Ternary alloy on the centred rectangular lattice: how to share the energy among clusters

The infinite centred rectangular lattice consists of the integer points (x, y) with x + y even, with metric R² = x² + 2y². Each site holds an atom X, Y or Z. An X or Y has the energy −μ, and a pair of them has V, labelled by its symmetry class and species. Z has no energy.

class | R² | example | pairs per site
1 | 3 | (0,0) to (1,1) | 2

Bound the ground-state energy per site, E₀, for (V₁_XX, V₁_YY, V₁_XY, μ_X, μ_Y) = (3, 1, −3, 1, 2), (3, 1, 1, 3, 3) and (4, 2, 1, 5, 1).

With θ and P the fractions of sites and of ordered pairs that hold those species, the energy per site is E = 2V₁_XX P₁_XX + 2V₁_YY P₁_YY + 4V₁_XY P₁_XY − μ_X θ_X − μ_Y θ_Y. If a cluster's energy ε averages to E over its symmetry images, then E₀ ≥ min ε. Equal shares divide each coefficient by the number of such terms in the cluster. Optimized shares, from a linear program, move weight between terms that are congruent under the lattice's symmetries. Consistent marginals also allow differences of congruent products that are not in H, which average to zero too. Every bound is checked exactly on all states. The clusters need not be nested, and a site's letter also stands for its value.

sites | cluster | terms in θ_X, θ_Y, P₁_XX, P₁_YY, P₁_XY | states up to symmetry
2 | a (0,0), b (1,1) | 2, 2, 1, 1, 2 | 6
4 | a (1,−1), b (0,0), c (2,0), d (1,1) | 4, 4, 4, 4, 8 | 36
5 | a (0,0), b (2,0), c (1,1), d (0,2), e (2,2) | 5, 5, 4, 4, 8 | 81
7 | a (1,−1), b (0,0), c (2,0), d (1,1), e (0,2), f (2,2), g (1,3) | 7, 7, 8, 8, 16 | 648

The 2-site cluster can be checked by hand. The table below lists its states up to symmetry, with their sums of the terms in θ_X, θ_Y, P₁_XX, P₁_YY, P₁_XY, and their energies.
For (3, 1, −3, 1, 2), equal shares for (θ_X, θ_Y, P₁_XX, P₁_YY, P₁_XY) are (−1/2, −1, 6, 2, −6), which gives ε₁ ≥ −15/2.
For (3, 1, 1, 3, 3), equal shares are (−3/2, −3/2, 6, 2, 2), which gives ε₂ ≥ −3/2.
For (4, 2, 1, 5, 1), equal shares are (−5/2, −1/2, 8, 4, 2), which gives ε₃ ≥ −5/2.

ab | sums of its terms | 2ε₁ | 2ε₂ | 2ε₃
ZZ | 0, 0, 0, 0, 0 | 0 | 0 | 0
ZX | 1, 0, 0, 0, 0 | −1 | −3 | −5
ZY | 0, 1, 0, 0, 0 | −2 | −3 | −1
XX | 2, 0, 1, 0, 0 | 10 | 6 | 6
XY | 1, 1, 0, 0, 1 | −15 | −2 | −2
YY | 0, 2, 0, 1, 0 | 0 | −2 | 6

For (3, 1, −3, 1, 2), take species Y where x ≡ 0 mod 2; otherwise species X (2-site cell). Its moments (θ_X, θ_Y, P₁_XX, P₁_YY, P₁_XY) are (1/2, 1/2, 0, 0, 1/2), so E₀ ≤ −15/2. The table gives a lowest state of each cluster under equal shares, and its lower bounds. Gaps, in brackets, are relative to the ordering energy (a uniformly random configuration’s energy minus this one’s), −13/9 + 15/2 = 109/18. Consistent marginals gain nothing over optimized shares on these clusters. An entry “same” repeats the bound to its left.

sites | lowest state | equal | optimized
2 | XY | −15/2 | same
4 | XYYX | −15/2 | same
5 | YYXYY | −39/5 (5.0%) | −15/2
7 | XYYXYYX | −53/7 (1.2%) | −15/2

So E₀ = −15/2. On 5 sites equal shares pick YYXYY, which, averaged over the cluster's symmetries, gives ⟨aˣcʸ⟩ = 0 but ⟨aʸcˣ⟩ = 1 (aˣ is 1 if a holds X, and otherwise 0), although these are congruent.

For (3, 1, 1, 3, 3), take species Y where x ≡ 0 mod 2; otherwise species Z (2-site cell). Its moments are (0, 1/2, 0, 0, 0), so E₀ ≤ −3/2. Gaps, in brackets, are relative to the ordering energy, −2/3 + 3/2 = 5/6. Consistent marginals gain nothing over optimized shares on these clusters.

sites | lowest state | equal | optimized
2 | ZX | −3/2 | same
4 | ZXXZ | −3/2 | same
5 | XXZXX | −12/5 (108%) | −3/2
7 | ZXXZXXZ | −12/7 (26%) | −3/2

So E₀ = −3/2. On 5 sites equal shares pick XXZXX, which gives ⟨cˣ⟩ = 0 but ⟨aˣ⟩ = 1.

For (4, 2, 1, 5, 1), take species X where x ≡ 0 mod 2; otherwise species Z (2-site cell). Its moments are (1/2, 0, 0, 0, 0), so E₀ ≤ −5/2. Gaps, in brackets, are relative to the ordering energy, −2/9 + 5/2 = 41/18. Consistent marginals gain nothing over optimized shares on these clusters.

sites | lowest state | equal | optimized
2 | ZX | −5/2 | same
4 | ZXXZ | −5/2 | same
5 | XXZXX | −4 (66%) | −5/2
7 | ZXXZXXZ | −20/7 (16%) | −5/2

So E₀ = −5/2.

The linear programs for the two largest clusters took 0.07 s on 5 sites and 0.2 s on 7 sites.